Two-dimensional H₂⁺ at a bond length of 0.5 in a trap: a lower bound from the local energy, built term by term

An electron moves in the xz plane around two fixed nuclei on the z axis: A, of charge 1, at z = −0.25, and B, of charge 1, at z = 0.25. Its distances are a from A, b from B and r from the origin. A harmonic trap of frequency 4 is centred on the origin. E is the ground-state energy. In atomic units, without the constant Coulomb energy between A and B,
  H = −∇²/2 + V, with V = −1/a − 1/b + 8r².
A large variational calculation gives E ≈ −3.46049 (computed). The task is to prove a lower bound without a basis set.

Use the elliptic coordinates λ = 2(a + b) and μ = 2(a − b), and let p = λ² − μ², so that λ ≥ 1, −1 ≤ μ ≤ 1 and V = (−1 + λ² + μ²)/2 − 8λ/p. The lowest state is unique and has no nodes, so it is a function of λ and μ that is even in μ. With Δ = ∇²,
  |∇λ|² = 16(λ² − 1)/p, |∇μ|² = 16(1 − μ²)/p, ∇λ·∇μ = 0, Δλ = 16λ/p, Δμ = −16μ/p.

The local energy of φ = exp(−S) is
  W = Hφ/φ = V + ΔS/2 − |∇S|²/2.
For any state ψ of this form, integration by parts gives ⟨ψ|H − W|ψ⟩ = ∫|∇ψ − ψ∇φ/φ|²/2 ≥ 0, so E ≥ inf W (Barta's inequality). Here S must be finite inside the region. It may have cusps, but no kink across a line, which would add a delta function to W. W is concave in the coefficients of S, so optimizing them is a convex problem with one constraint for each configuration, and only a few constraints are active. Adding a multiple of f to S changes W at the rate Δf/2 − ∇S·∇f. It can raise the best bound by at most its coefficient times the sum of these rates, weighted by the active constraints' Lagrange multipliers. Limits are for ε → 0⁺. Where W diverges, the constraint is that its leading coefficient is not negative, and the rates are those of that coefficient. The rates use the printed coefficients. Multipliers and optimized values are only computed. The multipliers add up to 1, apart from those where W diverges, and negligible ones are left out. “Proved” means that W ≥ the bound, with its denominators cleared, was verified rigorously for all configurations by Bernstein subdivision. Proved bounds are rounded down, and the gaps and their percentages come from the bounds and E as printed.

Start with S = αλ, for which
  W = −8α²(λ² − 1)/p + (−1 + λ² + μ²)/2 + 8(α − 1)λ/p.
With α = 1.02, E ≥ −7.2 is proved, which leaves a gap of 3.7 to the computed E.
At the optimum, the active constraint is:
  (1) λ = 1.27, μ = 1 (on the axis, 0.068 from B): multiplier 1
Constraint (1) lies on μ = 1, where
  W = −8α² + λ²/2 + 8(α − 1)λ/(λ² − 1).

Each new term comes from a scan of simple ones, with constants sized from the variational wave function. Every candidate in turn is added, with all the coefficients roughly optimized, and one is picked by how much of the gap it closes, with a penalty for a long Δf. The other candidates shown are sampled afterwards, favouring those that gain, but leaving out any that beat it or nearly tie. Pairs of the candidates shown are tried too, though some may be skipped. A pair is kept only if it looks clearly better than those tried that include the term picked and have no tiny coefficient. The search also tries dropping a term that it added earlier, or changing any constant in it. These tries are reported only when they are adopted.

Round 1. About 30 candidates are tried for a term βf, including these:
  f = ln(4 + μ) + ln(4 − μ), Δf = 32(31μ² − 16)/((λ² − μ²)(μ² − 16)²).
  f = μ², Δf = 32(1 − 2μ²)/p.
  f = ln(λ² + μ²), Δf = 64/(λ² + μ²)².
  f = λμ², Δf = 16λ(2 − 3μ²)/p.
  f = ln(5 + λ²μ²), Δf = −32(λ²μ² − 5)/(5 + λ²μ²)².
With all the coefficients optimized again:
  f | rate at (1) | best β | bound
  ln(4 + μ) + ln(4 − μ) | 1.7 | 2.1 | −4.32
  μ² | −26 | −0.13 | −4.27
  ln(λ² + μ²) | −11 | −0.18 | −5.31
  λμ² | −33 | −0.091 | −4.68
  ln(5 + λ²μ²) | −5.0 | −0.33 | −5.73
Keep μ², so that S = αλ + βμ².
With β = −0.133 and α = 0.8, E ≥ −4.27 is proved, which leaves a gap of 0.81.
At the optimum, the active constraint is:
  (1) λ = 1.37, μ = 0.75 (0.16 from B): multiplier 1

Round 2. About 30 candidates are tried for a term γf, including these:
  f = μ²/(0.5 + λ), Δf = (32(1 − 2μ²)/(0.5 + λ) − 16λμ²/(0.5 + λ)² + 32μ²(λ² − 1)/(0.5 + λ)³)/p.
  f = μ⁴/λ², Δf = 96(2μ²/λ² − μ⁴/λ⁴ − 2μ⁴/λ²)/p.
  f = 1/λ, Δf = 16(1/λ − 2/λ³)/p.
  f = λ², Δf = 32(2λ² − 1)/p.
With all the coefficients optimized again:
  f | rate at (1) | best γ | bound
  μ²/(0.5 + λ) | 0.99 | 0.070 | −4.22
  μ⁴/λ² | 9.4 | 0.0012 | −4.26
  1/λ | 4.3 | 0.13 | −3.90
  λ² | 10 | 0.076 | −3.52
Keep λ², so that S = αλ + βμ² + γλ².
With γ = 0.077, β = −0.11 and α = 0.6263, E ≥ −3.518 is proved, which leaves a gap of 0.058.
At the optimum, the active constraints are:
  (1) λ = 1.9, μ = 0 (in the midplane): multiplier 0.79
  (2) λ = 1, μ = 0 (between A and B, in the midplane): W = 8α + 16β + 16γ − 8, multiplier 0.21
  (3) λ = 1 + ε, μ = 1 (at B): εW → 4α − 8β + 8γ − 4, multiplier 0.85
Constraint (1) lies on μ = 0, where
  W = 16γ(λ² − 1)/λ² + 16β/λ² + 8(α − 1)/λ + (λ² − 1)/2 + 16γ − 8(α + 2γλ)²(λ² − 1)/λ².

Round 3. About 25 candidates are tried for a term δf, including these:
  f = μ⁶, Δf = 96(5μ⁴ − 6μ⁶)/p.
  f = 1/λ.
  f = ln(λ), Δf = 16/(λ²p).
  f = μ⁴, Δf = 64(3μ² − 4μ⁴)/p.
With all the coefficients optimized again:
  f | rates at (1), (2), (3) | weighted sum | best δ | bound
  μ⁶ | 0, 0, −24 | −20 | −0.00046 | −3.508
  1/λ | 3.5, −8, −4 | −2.3 | −0.014 | −3.495
  ln(λ) | −5.0, 8, 4 | 1.1 | 0.031 | −3.491
  μ⁴ | 0, 0, −16 | −14 | −0.00090 | −3.504
Keep ln(λ), so that S = αλ + βμ² + γλ² + δ ln(λ).
With δ = 0.03, γ = 0.086, β = −0.1091 and α = 0.5806, E ≥ −3.493 is proved, which leaves a gap of 0.033.
At the optimum, the active constraints are:
  (1) λ = 2.2, μ = 0 (in the midplane): multiplier 0.48
  (2) λ = 1.12, μ = 0 (in the midplane): multiplier 0.41
  (3) λ = 1.12, μ = 1 (on the axis, 0.030 from B): multiplier 0.11

Round 4. About 25 candidates are tried for a term ηf, including these:
  f = 1/λ², Δf = 32(2/λ² − 3/λ⁴)/p.
  f = ln(0.5 + λ + μ) + ln(0.5 + λ − μ), Δf = (16(λ − μ)/(0.5 + λ + μ) + 16(μ² − λ²)/(0.5 + λ + μ)² + 16(λ + μ)/(0.5 + λ − μ) + 16(μ² − λ²)/(0.5 + λ − μ)²)/p.
  f = λμ².
  f = ln(2 + μ) + ln(2 − μ), Δf = 32(7μ² − 4)/((λ² − μ²)(μ² − 4)²).
  f = μ⁴.
  f = ln(λ² + μ²).
With all the coefficients optimized again:
  f | rates at (1), (2), (3) | weighted sum | best η | bound
  1/λ² | 3.3, −0.29, −1.4 | 1.3 | 0.010 | −3.481
  ln(0.5 + λ + μ) + ln(0.5 + λ − μ) | −8.6, −0.48, 61 | 2.4 | no gain (meaning under about 1% of what is left to gain)
  λμ² | 7.3, 14, −48 | 4.0 | no gain
  ln(2 + μ) + ln(2 − μ) | −0.83, −3.2, 21 | 0.60 | 0.022 | −3.480
  μ⁴ | 0, 0, −130 | −14 | −0.00094 | −3.479
  ln(λ² + μ²) | −9.86, 15.7, −6.42 | 1.0 | 0.00097 | −3.491
Keep μ⁴, so that S = αλ + βμ² + γλ² + δ ln(λ) + ημ⁴.
With η = −0.00094, δ = 0.03, γ = 0.086, β = −0.1078 and α = 0.5796, E ≥ −3.4795 is proved, which leaves a gap of 0.019.
At the optimum, the active constraints are:
  (1) λ = 2.21, μ = 0.88 (0.33 from B): multiplier 0.35
  (2) λ = 1.12, μ = 0 (in the midplane): multiplier 0.32
  (3) λ = 1.12, μ = 0.88 (0.060 from B): multiplier 0.24
  (4) λ = 2.2, μ = 0 (in the midplane): multiplier 0.09

Round 5. About 20 candidates are tried for a term ζf, including these:
  f = μ⁴/λ, Δf = 16(12μ²/λ − 2μ⁴/λ³ − 15μ⁴/λ)/p.
  f = ln(0.5 + μ²), Δf = (32(1 − 2μ²)/(0.5 + μ²) + 64(μ⁴ − μ²)/(0.5 + μ²)²)/p.
  f = 1/λ².
  f = μ⁶.
  f = ln(1.3 + μ) + ln(1.3 − μ), Δf = (−16μ/(1.3 + μ) − 16(1 − μ²)/(1.3 + μ)² + 16μ/(1.3 − μ) − 16(1 − μ²)/(1.3 − μ)²)/p.
  f = λμ².
With all the coefficients optimized again:
  f | rates at (1), (2), (3), (4) | weighted sum | best ζ | bound
  μ⁴/λ | 2.06, 0, −3.04, 0 | −0.0086 | no gain
  ln(0.5 + μ²) | −2.3, 26, −20, 6.6 | 3.3 | 0.00010 | −3.4787
  1/λ² | 3.8, −0.29, −0.76, 3.3 | 1.4 | 0.010 | −3.4683
  μ⁶ | 3.0, 0, 26, 0 | 7.3 | 0.000045 | −3.4786
  ln(1.3 + μ) + ln(1.3 − μ) | 0.39, −7.5, 3.3, −2.0 | −1.7 | −0.00019 | −3.4787
  λμ² | −12, 14, −8.4, 7.3 | −1.1 | no gain
Keep 1/λ², so that S = αλ + βμ² + γλ² + δ ln(λ) + ημ⁴ + ζ/λ².
With ζ = 0.01, η = −0.00097, δ = 0.093, γ = 0.0939, β = −0.10744 and α = 0.52056, E ≥ −3.4685 is proved, which leaves a gap of 0.0080.
The search went further, but those steps are left out, as each gained little or was not proved.

In all, S = 0.52056λ − 0.10744μ² + 0.0939λ² + 0.093 ln(λ) − 0.00097μ⁴ + 0.01/λ²
gives E ≥ −3.4685. The gap is 0.21% of the first one. Optimized, all the terms give −3.4683, and leaving out one that was added earlier would give:
  without μ²: −4.37
  without λ²: −3.636
  without ln(λ): −3.486
  without μ⁴: −3.481